Bounds from concavity in the extended Hubbard model on a branched chain with four sites per cell at n = 1

Spin-½ electrons move on an infinite one-dimensional lattice with sites A, B, C and D in each cell. Each cell's bonds, with the far end's cell offset in brackets, are of two types:
  α: A–B, B–C
  β: B–D, B–D(1)
Coordination numbers are 1 for A and C, 4 for B, and 2 for D.

  H = Σ_bonds [−t T_ij + V q_i q_j] + Σ_sites (U/2) q_i²,

with T_ij = Σ_σ (c†_iσ c_jσ + h.c.) and q_i = n_i − 1. Here t = 1, V = 1 and U = 2. There is n = 1 electron per site, and e is the ground-state energy per site. What do energy bounds at other values of V prove about w = ⟨∂H/∂V⟩ per site, in any ground state at V = 1?

Bounds on e and w are rounded outwards (lower ones down, upper ones up). Gaps come from the printed numbers.

Here w = 0.5⟨q_i q_j on α bonds⟩ + 0.5⟨q_i q_j on β bonds⟩, averaged over equivalent terms. The ground state at V = 1 is a trial state at any other V, so e(V) ≤ e(1) + (V − 1)w. A lower bound at a larger V therefore limits w from below, and one at a smaller V from above.

Lower bounds come from Anderson's argument. In a symmetry-averaged state equivalent terms have equal means, so one cell of H has the same mean as any cluster operator h with the same total coefficient for each type of term. That mean is at least the lowest level of h over all particle numbers. The equivalent sites are A ~ C. The coefficients are optimized on the sites A0 B0 C0 D0, and then on A0 B0 A1 B1 C1 D1 B2 D2, there with T_ij and S_i·S_j allowed on further pairs (S_i the spin at i), in 25 s a point. Sites are named by position, so B1 is site B of cell 1. Upper bounds are from matrix-product states of bond dimension up to 56. The gap between the two is given relative to the energy that the upper bound gains over uncorrelated sites, filled at random so as to minimize just the on-site terms. These have energy 0.

At V = 1, with sites numbered from 1 as listed, the coefficients on four sites round to
  h = −2(T_12 + T_23)/2 − 2 T_24 + 2(q_1² + q_3²)/2 + q_2² + q_4² + 2(q_1 q_2 + q_2 q_3)/2 + 2 q_2 q_4.
With 0, 1, 2, … electrons the lowest levels are about 8.00, 1.44, −3.33, −3.98, −4.597, −3.98, −3.33, 1.44, 8.00. The proved minimum gives e ≥ −4.5973/4 ≥ −1.1494.

At V = 2, the coefficients on four sites round to
  h = −2(T_12 + T_23)/2 − 2 T_24 + 2(q_1² + q_3²)/2 + q_2² + q_4² + 4(q_1 q_2 + q_2 q_3)/2 + 4 q_2 q_4.
The levels are about 12.00, 1.93, −5.813, −5.47, −5.62, −5.47, −5.813, 1.93, 12.00. The proved minimum gives e ≥ −5.8126/4 ≥ −1.4532.

The table's other lower bounds, including all those on 8 sites, come from separate certificates that are not shown. Unless stated otherwise, what follows uses the better lower bound in each row.
V | lower bound, 4 sites | lower bound, 8 sites | upper bound | gap
0 | −0.9486 | −0.7077 | – | –
0.25 | −0.9942 | −0.7324 | – | –
0.5 | −1.0427 | −0.7592 | −0.7451 | 1.9%
0.75 | −1.0944 | −0.7881 | – | –
1 | −1.1494 | −0.8196 | −0.8024 | 2.1%
1.5 | −1.2697 | −0.8954 | – | –
2 | −1.4532 | −1.2755 | −0.9755 | 31%
3 | −2.2911 | −2.1733 | – | –
4 | −3.2115 | −3.1257 | – | –

The chords from V = 1 are:
  to 0: w ≤ (−0.8024 + 0.7077) ≤ −0.094
  to 0.25: w ≤ (−0.8024 + 0.7324)/0.75 ≤ −0.093
  to 0.5: w ≤ (−0.8024 + 0.7592)/0.5 ≤ −0.086
  to 0.75: w ≤ (−0.8024 + 0.7881)/0.25 ≤ −0.057
  to 1.5: w ≥ (−0.8954 + 0.8024)/0.5 ≥ −0.186
  to 2: w ≥ (−1.2755 + 0.8024) ≥ −0.474
  to 3: w ≥ (−2.1733 + 0.8024)/2 ≥ −0.686
  to 4: w ≥ (−3.1257 + 0.8024)/3 ≥ −0.775
So −0.186 ≤ w ≤ −0.094, from V = 1.5 and 0. The trial state has −0.123 (uncertified). With four sites the range is −0.651 to 0.147. The short chord to 0.75 is not the best, and over so small a step the gap 0.0172 amounts to 0.069 in w.

At V = 0.5 the best chords go to 1 and 0: w ≥ (−0.8196 + 0.7451)/0.5 ≥ −0.149 and w ≤ (−0.7451 + 0.7077)/0.5 ≤ −0.074, against −0.107 in the trial state.
At V = 2 the best chords go to 4 and 1.5: w ≥ (−3.1257 + 0.9755)/2 ≥ −1.076 and w ≤ (−0.9755 + 0.8954)/0.5 ≤ −0.160, against −0.429 in the trial state.
Thus w falls by at least 0.011 from V = 0.5 to 2. Concavity also fills in the table: e(1.25) is at least the average of −0.8196 and −0.8954, so at least −0.8575, and at most −0.8024 + 0.25 × (−0.094) ≤ −0.8259.